Sum-rule bounds on the π polarizability of 2-fluorofuran

2-Fluorofuran, C₄H₃FO, is the planar ring O–C(F)–CH–CH–CH, numbered 1 to 5 in that order, with F6 on C2. The ring atoms lie on a circle in the yz plane, with z pointing from its centre to O1 and numbers increasing from +z towards +y, and outside bonds are radial. It has O1–C2 = 1.32, C2–C3 = 1.37, C3–C4 = 1.44, C4–C5 = 1.37, C5–O1 = 1.36, C2–F6 = 1.31 and C–H = 1.09 Å. Ĥ is the Coulomb Hamiltonian of 8 π electrons (36 more are frozen) in 6 orbitals: π₁² π₂² π₃² π₄² of Hartree–Fock (RHF) in cc-pVDZ, and the 2 virtual π combinations closest to the STO-3G space. Its rounded integrals define a finite-basis problem, not the continuum one. Energies are in Eh, with totals counted from E(RHF) = −327.485 Eh. The Fock levels are π₁ −0.738 (69% on F6), π₂ −0.643 (55% on O1), π₃ −0.404 (37% on C4), π₄ −0.320 (36% on C5), π₅ 0.245 (33% on C2) and π₆ 0.340. Percentages are uncertified weights of orbitals on atoms and, below, of vectors in excitations i → a of the RHF determinant (only the largest are listed).

ψ is the lowest of 105 ¹A′ states (in Cs). An excited state n, at ω above it, has strength s = |⟨n|Z|ψ⟩|², where Z sums the electrons' coordinates. Bound α_zz = 2Σs/ω, and likewise α_yy, in atomic units, from the sums m_k = Σsωᵏ, which are expectation values in ψ, and a sharp floor under ω. Bounds are rounded outwards. Widths are taken from the printed bounds; other table entries, intermediate steps and diagnostics use unrounded values.

Z takes ψ into 104 excited ¹A′ states, as 49% π₃ → π₅ and 43% π₄ → π₆. The lowest (39% π₃ → π₅) has ω ≥ Δ = 0.320. Both ψ and Δ come from an untimed diagonalization, and are then verified. The sums are m₀ = 3.59606, m₁ = 1.74684, m₂ = 0.865274 and m₃ = 0.441380. Putting every ω at Δ gives Unsöld's α_zz ≤ 2m₀/Δ = 7.1921/0.320 ≈ 22.5. The mean is a₁ = m₁/m₀ = 0.48576, so by convexity α_zz ≥ 7.1921/0.48576 ≈ 14.80. With the variance b₁² = m₂/m₀ − a₁² ≈ 0.00465, the worst case is a 2×2 matrix with elements a₁, b₁ and a* that has one level at Δ. That needs a* = 0.320 + 0.00465/(0.48576 − 0.320) ≈ 0.3481, so α_zz ≤ 7.1921/(0.48576 − 0.00465/0.3481) ≈ 15.23. From m₃ the true element is a₂ ≈ 0.7736, and 7.1921/(0.48576 − 0.00465/0.7736) ≈ 14.991 is a lower bound again. In general the sums through m_2k fix k Lanczos steps, and α_zz = 2m₀/(a₁ − b₁²/(a₂ − b₂²/…)). As the derivatives of 1/ω alternate in sign, this is too low when cut off after a_k (Gauss), and too high when closed by the a* that puts a pole at Δ (Radau):
k | a_k | b_k | a* | α_zz ≥ | ≤ | width/middle
1 | 0.4858 | 0.06820 | 0.3481 | 14.80 | 15.23 | 2.9%
2 | 0.7736 | 0.2512 | 0.4683 | 14.991 | 15.032 | 0.27%
3 | 0.9804 | 0.4508 | 0.7168 | 15.0084 | 15.0164 | 0.053%
4 | 1.356 | 0.6103 | 0.9029 | 15.0118 | 15.0139 | 0.014%

The 4 steps take 0.4 ms. At k = 2, Gauss puts the rounded strengths 3.423 at 0.470 and 0.173 at 0.789, and Radau 0.151 at 0.320, 3.380 at 0.485 and 0.066 at 0.923. The uncertified spectrum's main lines are 0.0888 at 0.377 (87% π₄ → π₅), 2.90 at 0.467 (44% π₃ → π₅) and 0.399 at 0.545 (35% π₂ → π₅). Radau's pole at Δ gives 6.3% of its bound, but the real level only 0.83% of α_zz. The upper side has 45% of the unrounded slack. The oscillator strengths sum to 2m₁ = 3.49, against 8 active electrons.

Y takes ψ into 104 excited ¹A′ states, as 61% π₄ → π₅, 22% π₃ → π₆ and 8.0% π₂ → π₆. The lowest (39% π₃ → π₅) has ω ≥ Δ = 0.320. Here m₀ = 2.556, so α_yy ≤ 5.111/0.320 ≈ 16.0, and then:
k | a_k | b_k | a* | α_yy ≥ | ≤ | width/middle
1 | 0.4669 | 0.1100 | 0.4023 | 10.94 | 11.71 | 6.8%
2 | 0.6962 | 0.3156 | 0.6590 | 11.37 | 11.50 | 1.1%
3 | 1.250 | 0.4975 | 0.7389 | 11.427 | 11.453 | 0.23%

By each table's last row, the difference α_zz − α_yy lies in [3.5588, 3.5869], and its sign is settled at k = 1. At a frequency ν < 0.320, 2/ω becomes 1/(ω − ν) + 1/(ω + ν). At k = 4, the ν² coefficient of α_zz lies in [67.34, 67.57], and α_zz(ν) in:
ν | k = 1 | k = 2 | k = 4
0.096 | [15.40, 15.98] | [15.630, 15.696] | [15.6601, 15.6648]
0.19 | [17.4, 18.9] | [17.85, 18.09] | [17.931, 17.961]
0.29 | [23.0, 35.8] | [23.9, 27.2] | [24.34, 25.18]